Moment bounds for a ligand-bridged chain of ions of spin 1/2, 1 and 1/2

The cluster has six orbitals and eight electrons, with model parameters in eV:
- ions A and C: orbital d₁ at ε = −1; U = 4
- ligands L and M: orbital p at ε = 0; no interaction
- ion B: orbitals d₁ and d₂ at ε = −3.4; U = 4, J = 0.8
Each atom has Σ εᵢnᵢ + U Σ nᵢ↑nᵢ↓, plus Kanamori's (U − 5J/2)nᵢnⱼ − 2J Sᵢ·Sⱼ + J(c†ᵢ↑c†ᵢ↓cⱼ↓cⱼ↑ + h.c.) for each pair of its orbitals. The hopping −t Σσ (c†ᵢσ cⱼσ + h.c.) has t = 0.6 for A(d₁)–L(p), B(d₁)–L(p), B(d₁)–M(p) and C(d₁)–M(p).

E(S) is this finite model's lowest energy with total spin S, measured from −7.2 eV, the rounded minimum without hopping. Do high-degree operators on single atoms or bilinears between atoms give the better lower bound?

Bounds are rounded outwards (lower ones down, upper ones up). Gaps and percentages come from the printed numbers, and those marked ≤ are rounded up.

Writing n(s) for n electrons with spin s, the interacting atoms have these lowest energies at and near their fillings:
- A and C: 0(0) at 0; 1(1/2) at −1; 2(0) at 2
- B: 1(1/2) at −3.4; 2(0) at −3.6; 2(1) at −5.2; 3(1/2) at −2.2

Without hopping, a lowest state has 1(1/2) on A, 2(0) on L, 2(1) on B, 2(0) on M and 1(1/2) on C, at −1 − 5.2 − 1. With it, numerical eigenvectors give E(0) ≤ −0.47948, E(1) ≤ −0.46691 and E(2) ≤ −0.44037. For certified lower bounds we minimize ⟨H⟩ over symmetric moments that make ⟨X†Y⟩ positive semidefinite for X and Y in one list for the whole cluster, in a state annihilated by Σnᵢ − 8, by the total Sᶻ − S and S⁺, and by operators that lead to an impossible sector. The list always has 1, c, c† and the bilinears within each atom.

One route adds the bilinears between atoms, which gives the D, Q and G conditions. The other makes each interacting atom's density matrix positive, and adds the spin-½ parts of its cubic operators c†cc and quintic ones c†c†ccc, with adjoints, in which just one orbital, a hopping one, appears an odd number of times. For example, with B's orbitals numbered in order, the commutator of c₁↑ with that atom's energy is −3.4c₁↑ + 4n₁↓c₁↑ + 1.6n₂↑c₁↑ + 2.4n₂↓c₁↑ − 0.8S⁻₂c₁↓ + 0.8c†₁↓c₂↓c₂↑. Spin dressing adds Sᶻc↑ + S⁻c↓, with an ion's spin and another atom's hopping electron.

constraints | moments for each S | seconds | E(0) ≥ | E(1) ≥ | E(2) ≥ | gap/|E(0)|
atomic density matrices | 44, 81, 81 | 0.2 | −0.784 | −0.717 | −0.44039 | 64%
those + cubic | 61, 115, 115 | 0.3 | −0.4954 | −0.4880 | −0.44039 | 3.3%
those + cubic + quintic | 73, 139, 139 | 0.2 | −0.4953 | −0.4877 | −0.44039 | 3.3%
DQG | 135, 314, 314 | 0.7 | −0.4806 | −0.46692 | −0.44038 | 0.23%
DQG + atomic density matrices | 138, 319, 319 | 1.4 | −0.4806 | −0.46692 | −0.44038 | 0.23%
both routes | 155, 353, 353 | 2.0 | −0.48012 | −0.46692 | −0.44038 | 0.13%
both + spin dressing | 225, 506, 506 | 2.8 | −0.47976 | −0.46692 | −0.44038 | 0.058%

For the singlet, which hopping takes down to −0.479 eV, the atomic route leaves 14 times the gap that DQG does. The trial states put the triplet 12.57 meV above the singlet, and the table proves at least 12.56 meV. These are some uncertified optimal moments for S = 0, each rounded on its own, where a hop is Σσ (c†c + h.c.).

mean of | first row | with cubic | DQG | last row | trial state, symmetrized
electrons in A(d₁) | 1.000 | 1.045 | 1.040 | 1.040 | 1.040
electrons in L(p) | 1.880 | 1.917 | 1.923 | 1.923 | 1.923
electrons in B(d₁) | 1.000 | 1.076 | 1.073 | 1.073 | 1.073
electrons in B(d₂) | 1.239 | 1.000 | 1.000 | 1.000 | 1.000
spin squared on A | 0.750 | 0.714 | 0.718 | 0.718 | 0.718
spin squared on B | 1.701 | 1.900 | 1.903 | 1.904 | 1.904
hop A(d₁)–L(p) | 0.632 | 0.432 | 0.412 | 0.411 | 0.411
hop L(p)–B(d₁) | 0.619 | 0.412 | 0.387 | 0.386 | 0.386
spin product of A and B | −0.795 | −0.902 | −0.922 | −0.923 | −0.923

Scaling every hopping changes the comparison as follows, leaving out S = 2 (within 1 meV throughout).

S | factor | E(S) ≤ | with cubic | gap | DQG | gap
0 | 0.25 | −0.030002 | −0.030076 | 0.25% | −0.030008 | ≤0.02%
0 | 0.5 | −0.12002 | −0.1212 | 0.98% | −0.12010 | 0.067%
0 | 2 | −1.8656 | −1.997 | 7.0% | −1.8739 | 0.44%
0 | 4 | −6.4864 | −6.970 | 7.5% | −6.5078 | 0.33%
1 | 0.25 | −0.029939 | −0.03005 | 0.37% | −0.029940 | ≤0.01%
1 | 0.5 | −0.11906 | −0.1207 | 1.4% | −0.11907 | ≤0.01%
1 | 2 | −1.77985 | −1.934 | 8.7% | −1.77987 | ≤0.01%
1 | 4 | −6.11614 | −6.320 | 3.3% | −6.11619 | ≤0.01%